Rydberg blockade on a triangulated polyhedron with 10 vertices, at detuning Δ = 0

Among 10 atoms, the blockaded pairs are the path 1–2–…–10, 1–4, 1–5, 2–4, 2–5, 2–7, 2–8, 3–8, 4–8, 4–10, 5–7, 5–10, 6–10, 7–9, 7–10, 8–10. No such pair may be doubly excited. In units of half the Rabi frequency, H = −Σ σˣᵢ − Δk on the allowed configurations, where k counts excited atoms and Δ = 0. Bound the lowest energy E₀.

Bounds, including those on Hψ/ψ, ⟨k⟩ and the cliques' levels, are rounded outwards (lower ones down, upper ones up). Widths come from the printed bounds.

Keeping the blockade only inside the cliques {1}, {2,3,4,8}, {5,6,7,10}, {9} enlarges the space, which can only lower the energy. Each clique is then a superatom whose drive grows as √size, with lowest level −√4 = −2 and −√1 = −1, so E₀ ≥ −2×2 − 2×1 = −6.

Off-diagonal elements are ≤ 0, so E₀ ≥ min Hψ/ψ for any ψ > 0 (Barta). The N(k) configurations with k excitations leave at most F(k) atoms free to be excited. Take ψ = 0.63ᵏ. Then Hψ/ψ (last column) is lowest for an excited set that leaves the most free:
k | N | such a set | its free atoms | F | −k/0.63 − 0.63F ≥
0 | 1 | {} | {1…10} | 10 | −6.3
1 | 10 | {1} | {3,6…10} | 6 | −5.37
2 | 21 | {1,3} | {6,7,9,10} | 4 | −5.7
3 | 10 | {1,3,6} | {9} | 1 | −5.4
4 | 1 | {1,3,6,9} | {} | 0 | −6.35
So this ψ gives E₀ ≥ −6.35. From above, ψ = 0.5ᵏ weights the rows by N×0.25ᵏ ≈ 1, 2.50, 1.31, 0.156, 0.00391. The unrounded weights give ⟨k⟩ ≥ 1.128, so E₀ ≤ −(2/0.5)⟨k⟩ ≤ −4.51.

Now let ψ be any function of k. Barta gives E₀ ≥ −5.61 if every ratio r(k) = ψ(k+1)/ψ(k) has F(k)r(k) ≤ 5.61 − k/r(k−1). Rounding each down:
  r(0) = 5.61/10 → 0.561
  r(1) = (5.61 − 1/0.561)/6 → 0.637
  r(2) = (5.61 − 2/0.637)/4 → 0.617
  r(3) = (5.61 − 3/0.617)/1 → 0.747
and finally 5.61 − 4/0.747 ≈ 0.26 ≥ 0. This is a tridiagonal eigenproblem with squared off-diagonals (k+1)F(k) = 10, 12, 12, 4. Rayleigh's upper bound replaces F(k) by its mean (k+1)N(k+1)/N(k), giving 10, 2²×21/10 ≈ 8.40, 3²×10/21 ≈ 4.29, 4²×1/10 ≈ 1.60.

Or each excited atom brings its own factor:
atoms | neighbours | factor | true occupation ≈
1, 3, 6, 9 | 1: {2,4,5} | 0.76 | 0.30
2, 4, 7, 10 | 2: {1,3,4,5,7,8} | 0.38 | 0.05
5, 8 | 5: {1,2,4,6,7,10} | 0.38 | 0.05
Of the 43 configurations, none is worse than the first of these three:
  none excited, all free: −4×0.76 − 6×0.38 ≥ −5.320
  {5,8} excited, none free: −2/0.38 ≥ −5.264
  {4,7} excited, none free: −2/0.38 ≥ −5.264
So E₀ ≥ −5.320, against −6.35 with one factor.

Barta's and Rayleigh's bounds, each optimized separately, with parameters counted after symmetry and widths relative to the 4.7779 that driving provably gains:
  ψ(k), from the two tridiagonal eigenvalues (4 parameters): [−5.6009, −4.5620], 22%
  a factor per excited atom (3 parameters): [−5.2916, −4.7624], 11%
  × a function of k (6 parameters): [−4.9709, −4.7711], 4.2%
  × a factor per free atom (8 parameters): [−4.8240, −4.7772], 0.98%
  × second-neighbour pair factors (13 parameters): [−4.7801, −4.7779], 0.046%
  eigenvector (all 43 configurations): [−4.7780, −4.7779]

Eigenvectors also give E₀ ≥ −4.4335 at Δ = −0.25 and −5.1719 at 0.25. By concavity in Δ, the ground state's ⟨k⟩ lies between 4(4.7779 − 4.4335) = 1.3776 and 4(5.1719 − 4.7779) = 1.576.